Anharmonic zero-point energy of NCO⁻

In dimensionless normal coordinates q ∈ ℝ⁴, without rotational and Coriolis terms, model NCO⁻ by H = Σωᵢ(pᵢ² + qᵢ²)/2 + V₃ + V₄ + 0.2Σqᵢ⁶, with pᵢ = −i∂ᵢ. In cm⁻¹, ω₁ = 2202 (stretch), ω₂ = 1250 (C–O stretch), ω₃ = 637 (bend) and ω₄ = 637 (bend), and

V₃ = −55q₁³ − 209q₁²q₂ + 56q₁q₂² + 41(q₁q₃² + q₁q₄²) − 47q₂³ + 61(q₂q₃² + q₂q₄²),
V₄ = 7q₁⁴ + 17q₁²q₂² − 26(q₁²q₃² + q₁²q₄²) + 2.4q₂⁴ − 10(q₂²q₃² + q₂²q₄²) + 2.3(q₃⁴ + q₄⁴) + 4.5q₃²q₄².

These are the leading terms, rounded, of a fit to B3LYP/def2-TZVPPD gradients, and the sextic wall is added by hand. Bound the lowest eigenvalue E. All claims are about this model, not about experiment.

Bounds, including any figure marked "at least", are rounded outwards (lower ones down, upper ones up), and the threshold for t is rounded up. Widths and percentages come from the printed numbers.

The wall is needed. Without it, the potential along q = t(1, 0, 1, 0) is 1419.5t² − 14t³ − 16.7t⁴, negative beyond t = 8.81, so a wave packet moved out there has arbitrarily low energy.

The harmonic ground state has energy 2363, plus ¾(7 + 2.4 + 4.6) + ¼(17 − 52 − 20 + 4.5) = −2.125 from V₄ and 1.5 from the wall. So E ≤ 2362.375. At second order, V₃'s mean slopes lower this by 13.5²/4404 + 114²/2500 = 5.23978, and its three-quantum states by 3.86232 (1.93142 from q₁²q₂). The result, 2353.27290, is no bound.

For polynomials Wᵢ(q), ‖(∂ᵢ + Wᵢ)ψ‖² ≥ 0 says that pᵢ² ≥ ∂ᵢWᵢ − Wᵢ². So E ≥ L if the potential plus Σωᵢ(∂ᵢWᵢ − Wᵢ²)/2 − L is a sum of squares. A semidefinite program finds W and Gram matrices of sizes 16, 8, 8 and 3, which are then made exact and checked. The slack is the distance from L to the best upper bound, 2353.27, relative to the 9.11 by which the harmonic state lies above that.

terms in Wᵢ | coefficients | L | slack | time
linear | 8 | 1568.7 | 8610% | 100 ms
linear, and qᵢ², qᵢ³ | 14 | 2173.1 | 1980% | 100 ms
any quadratic (without qᵢ³) | 22 | 2027.7 | 3570% | 100 ms
cubic in qᵢ and one other mode | 42 | 2352.1 | 13% | 100 ms
any cubic | 48 | 2352.2 | 12% | 200 ms

Ritz's method gives E ≤ 2357.17 with up to 2 quanta (15 states), 2353.29 with up to 4 quanta (70 states) and 2353.27 with up to 6 quanta (210 states). Up to 14 quanta change none of these digits.

The last certificate's largest terms are

W₁ ≈ 0.9964q₁ − 0.0739q₁q₂ − 0.0249q₁² + 0.0122q₃² + 0.0122q₄²
W₂ ≈ 0.9982q₂ − 0.0762 − 0.0374q₂² − 0.0363q₁² + 0.0308q₁q₂
W₃ ≈ 0.9971q₃ + 0.0522q₂q₃ + 0.0226q₁q₃ − 0.0221q₁²q₃ − 0.0067q₂²q₃
W₄ ≈ 0.9971q₄ + 0.0522q₂q₄ + 0.0226q₁q₄ − 0.0221q₁²q₄ − 0.0067q₂²q₄

To first order, −209q₁²q₂ calls for 2·(−209)/5654 = −0.074 as the coefficient of q₁q₂ in W₁; the optimum has −0.074. The dual program is a relaxation: it minimizes the energy over moments of q that obey just these inequalities. The next table gives the fall in L when one Wᵢ alone is kept linear, and uncertified moments for linear W / cubic W / the best Ritz state.

mode | loss | ⟨q⟩ | ⟨q²⟩ | ⟨q⁴⟩
1 (2202) | 180 | −0.033 / 0.006 / 0.006 | 0.930 / 0.507 / 0.507 | 36.25 / 0.75 / 0.77
2 (1250) | 55 | 0.045 / 0.092 / 0.091 | 0.655 / 0.515 / 0.515 | 18.23 / 0.78 / 0.80
3 (637) | 1.1 | 0 | 0.718 / 0.504 / 0.503 | 22.50 / 0.77 / 0.76
4 (637) | 1.1 | 0 | 0.718 / 0.504 / 0.503 | 22.50 / 0.77 / 0.76

Of the first row's slack, the second row (one-mode terms) removes 77%, and the fourth (those and pairs of modes) 99.85%. For this model of NCO⁻, 2352.2 ≤ E ≤ 2353.27, a width of 0.045% of E. The harmonic value 2363 is too high by at least 9.7, and the second-order one is too high by at least 0.0028. With the wall raised from 0.2, the same methods give [2354.2, 2356.4] (width 2.2) at 0.6 and [2360.7, 2366.7] (width 6.0) at 2.

Gaps and ratios use the printed bounds unless stated. Intermediate decimals and uncertified values are each rounded from full precision. The final lower bound is the row 'any cubic', and needs its whole certificate, not just the terms printed.